When does a Dirac level dive? Critical couplings of the softened and screened field 1/((r + 0.04)(1 + r)) in two dimensions

In the continuum in two dimensions (ħ = c = 1, unit mass), the radial Dirac equations are G′ + κG/r = (1 + E − V)F and F′ − κF/r = (1 − E + V)G. Here V = −ζf, with f = 1/((r + 0.04)(1 + r)). For κ = −1/2, 1/2 and −3/2, bound the ζ at which the lowest level reaches the lower continuum, E = −1. Errors are relative to that ζ.

Bounds are rounded outwards (lower ones down, upper ones up). Errors come from the printed numbers.

At E = −1, eliminating F leaves the form ∫[(G′ + κG/r)²/(ζf) + (2 − ζf)G²] dr, which is positive until the level dives. Completing the square with any y(r) gives ζ ≥ inf L, where L = (2 + y′ − 2κy/r)/((1 + y²)f). Setting the form to zero for a trial G, with averages in G², gives ζ ≤ (1 + √(1 + PK))/P, with P = ⟨f⟩ and K = ⟨(G′/G + κ/r)²/f⟩. From a simple start, and with coefficients from convex optimization, each step adds the term that does best and can be rounded and proved in interval arithmetic, with near ties going to the shorter formula. A few of the others, picked by rank, are compared with it, using unrounded and uncertified optima. The tables give L at a few radii, the lower bound's error, and the time to round and prove it. Errors are measured from the middle of a validated node count's interval.

Take κ = −1/2.
1. With y = 0.8, L = (2 + 0.8/r)/(1.64f) ≥ 0.93, tightest at r ≈ 0.099.
2. Adding ln(1 + 20r) removes 89% of the error. That gain would be 96% as large with 1/(0.5 + r) and 37% with r/(0.0004 + r²). With y = 0.04 + 0.62 ln(1 + 20r), y′ + y/r = 0.04/r + 0.62(ln(1 + 20r)/r + 20/(1 + 20r)) and L ≥ 1.338, tightest at r ≈ 0.018 and 0.17.
3. Adding e^(−10r) removes 75% of the error. That gain would be 99% as large with r e^(−5r) and 12% with r/(0.25 + r²). With y = −0.6 + 1.013 ln(1 + 20r) + 0.624e^(−10r), y′ + y/r = −0.6/r + 1.013(ln(1 + 20r)/r + 20/(1 + 20r)) + 0.624(1/r − 10)e^(−10r) and L ≥ 1.377, tightest at r ≈ 0.076 and 0.37.
A node count gives 1.3898 < ζ < 1.3899.
step | L(0.008) | L(0.041) | L(0.12) | L(0.32) | L(1) | error | time
1 | 3.01 | 1.11 | 0.95 | 1.30 | 3.55 | 33% | 10 ms
2 | 1.388 | 1.359 | 1.346 | 1.382 | 1.993 | 3.7% | 50 ms
3 | 1.405 | 1.379 | 1.380 | 1.378 | 1.580 | 0.92% | 0.1 s
G = √r e^(−5.7r) has P ≈ 5.70933 and K = ⟨5.7²/f⟩ = 8.7276, so ζ ≤ 1.424 (2.5%).

Take κ = 1/2.
1. With y = −0.8, L = (2 + 0.8/r)/(1.64f) ≥ 0.93, tightest at r ≈ 0.099.
2. Adding 1/√r removes 85% of the error. That gain would be 91% as large with ln(1 + 100r). With y = 0.8 − 0.49/√r, y′ − y/r = −0.8/r + 0.735/r^(3/2) and L ≥ 1.64, tightest at r ≈ 0.032 and 0.23.
3. Adding r e^(−5r) removes 56% of the error. That gain would be 96% as large with r/(0.04 + r²). With y = 1.4 − 0.573/√r − 4.3r e^(−5r), y′ − y/r = −1.4/r + 0.8595/r^(3/2) + 21.5r e^(−5r) and L ≥ 1.708, tightest at r ≈ 0.022 and 0.17.
A node count gives 1.76094 < ζ < 1.76095.
step | L(0.007) | L(0.034) | L(0.098) | L(0.27) | L(1) | error | time
1 | 3.36 | 1.19 | 0.94 | 1.19 | 3.55 | 47% | 10 ms
2 | 2.04 | 1.65 | 1.70 | 1.65 | 3.67 | 6.9% | 80 ms
3 | 1.938 | 1.732 | 1.750 | 1.750 | 2.039 | 3.0% | 0.1 s
G = r^(3/2) e^(−9.3r) has P ≈ 4.01659 and K = ⟨(2/r − 9.3)²/f⟩ = 10.9076, so ζ ≤ 1.92 (9.0%). G = r^(5/2) e^(−14r^(1/3)) has P ≈ 3.39820 and K = ⟨(3/r − 14/(3r^(2/3)))²/f⟩ = 10613299/1491750 ≈ 7.11466, so ζ ≤ 1.7709 (0.57%).

Take κ = −3/2.
1. With y = 0.9, L = (2 + 2.7/r)/(1.81f) ≥ 2.41, tightest at r ≈ 0.14.
2. Adding ln(1 + 10r) removes 94% of the error. That gain would be 98% as large with r/(0.5 + r). With y = 0.15 + 0.827 ln(1 + 10r), y′ + 3y/r = 0.45/r + 2.481 ln(1 + 10r)/r + 8.27/(1 + 10r) and L ≥ 2.8, tightest at r ≈ 0.054 and 0.23.
3. Adding e^(−5r) removes 82% of the error. That gain would be 78% as large with r e^(−2r). With y = −1.07 + 1.5597 ln(1 + 10r) + 1.185e^(−5r), y′ + 3y/r = −3.21/r + 1.5597(3 ln(1 + 10r)/r + 10/(1 + 10r)) + 1.185(3/r − 5)e^(−5r) and L ≥ 2.8212, tightest at r ≈ 0.058, 0.18 and 0.51.
A node count gives 2.82572 < ζ < 2.82573.
step | L(0.03) | L(0.073) | L(0.15) | L(0.3) | L(0.7) | error | time
1 | 3.66 | 2.61 | 2.41 | 2.69 | 4.07 | 15% | 10 ms
2 | 2.863 | 2.807 | 2.811 | 2.808 | 3.091 | 0.91% | 50 ms
3 | 2.8619 | 2.8224 | 2.8217 | 2.8233 | 2.8322 | 0.16% | 0.2 s
G = r^(3/2) e^(−11r) has P ≈ 4.65860 and K = ⟨11²/f⟩ = 32.72, so ζ ≤ 2.874 (1.7%). G = r³ e^(−18r^(1/3)) has P ≈ 4.26932 and K = ⟨(1.5/r − 6/r^(2/3))²/f⟩ = 4062901/142500 ≈ 28.5116, so ζ ≤ 2.8291 (0.12%).

The local and trial bounds alone prove that κ = −1/2 dives before κ = 1/2, and prove that κ = 1/2 dives before κ = −3/2.